The mixture A₁₀B₆ in a three-dimensional trap, with Gaussian forces

Ten bosons A of mass 1 and six bosons B of mass 3 move in ℝ³, each with p²/2m + ½mx² (ħ = ω = 1). A pair at distance r has V = 0.1 exp(−r²) for AA, V = 0.1 exp(−r²) for AB and V = 0.1 exp(−r²) for BB. E is the ground-state energy.

Bounds, including those on the pairs' levels, are rounded outwards (lower ones down, upper ones up). The gap and percentages come from the printed numbers.

The total mass is 10 + 18 = 28. Post's identity makes H − 3/2 a sum of pair terms ½wp² + ½kr² + V, with k = mm′/28 and w = (m + m′)²/(28mm′). Bazley's projection certifies their levels.
pair | number | k | w | √(wk) | first order | level ≥
AA | 45 | 1/28 | 1/7 | 0.07143 | 0.1071 + 0.0192 | 0.1240
AB | 60 | 3/28 | 4/21 | 0.14286 | 0.2143 + 0.0281 | 0.2406
BB | 15 | 9/28 | 1/7 | 0.21429 | 0.3214 + 0.0465 | 0.3665
So E ≥ 1.5 + 45 × 0.1240 + 60 × 0.2406 + 15 × 0.3665 = 27.0135.

The internal kinetic energy of A₁₀ and B₆ can be reshared, since any normalized mix of pᵢ − P/N, pⱼ − P′/N′ and two species' relative momentum is conjugate to r, with P and P′ their total momenta. A share s from N bosons of total mass M gives like pairs w = 4s/M, and n unlike pairs √w = Σ√(s(N − 1)²/Mn) + √((M + M′)²/28MM′n). A gives 0.33 (was 5/14) to AA and 0.67 (was 9/14) to AB; B gives 0.35 (was 5/14) to AB and 0.65 (was 9/14) to BB (0.28 s to optimize).
pair | w, rounded down | √(wk) | first order | level ≥
AA | 0.33 × 2/5 ≥ 0.13200 | 0.06866 | 0.1030 + 0.0200 | 0.1205
AB | [√(0.67 × 27/200) + √(0.35 × 5/216) + √(7/2700)]² ≥ 0.19507 | 0.1446 | 0.2169 + 0.0278 | 0.2429
BB | 0.65 × 2/9 ≥ 0.14444 | 0.21547 | 0.3232 + 0.0463 | 0.3681
Now E ≥ 1.5 + 45 × 0.1205 + 60 × 0.2429 + 15 × 0.3681 = 27.0180.

From above take exp(−½Σar²), with a = 0.03 for AA, 0.096 for AB and 0.3 for BB. A pair has ⟨r²⟩ = (3/2)R and ⟨exp(−r²)⟩ = (1 + R)^(−3/2), where R is its resistance in a network of conductances a. Modes within A have stiffness 10 × 0.03 + 6 × 0.096 = 0.876 and within B have stiffness 10 × 0.096 + 6 × 0.3 = 2.76. Energies are rounded up.
pair | R | (3/4)a(1/m + 1/m′) | (3/4)kR | ⟨V⟩ | all such pairs
AA | 2/0.876 ≈ 2.2831 | 0.045000 | 0.061155 | 0.016811 | 5.533470
AB | (9/10)/0.876 + (5/6)/2.76 + 1/5.760 ≈ 1.502941 | 0.096000 | 0.120773 | 0.025254 | 14.521620
BB | 2/2.76 ≈ 0.72464 | 0.150000 | 0.174690 | 0.044153 | 5.532645
With the centre of mass, E ≤ 27.0878.

So 27.0180 ≤ E ≤ 27.0878. The gap 0.0698 is 2.4% of the trial state's Σ|⟨V⟩| = 2.93, and resharing closed 6% of Post's. Gaussians of the unrounded widths overshoot the reshared levels by totals of 0.0372 for AA, 0.0283 for AB and 0.0036 for BB, leaving 0.0007 for the trial state's extra kinetic energy and rounding.

Changing only AB gives:
V for AB | A's share to AB | Post | reshared | upper
−0.1 exp(−r²) | 0.77 | 23.641 | 23.793 | 23.871
0.05 exp(−r²) | 0.69 | 26.245 | 26.263 | 26.320
0.2 exp(−r²) | 0.62 | 28.399 | 28.417 | 28.565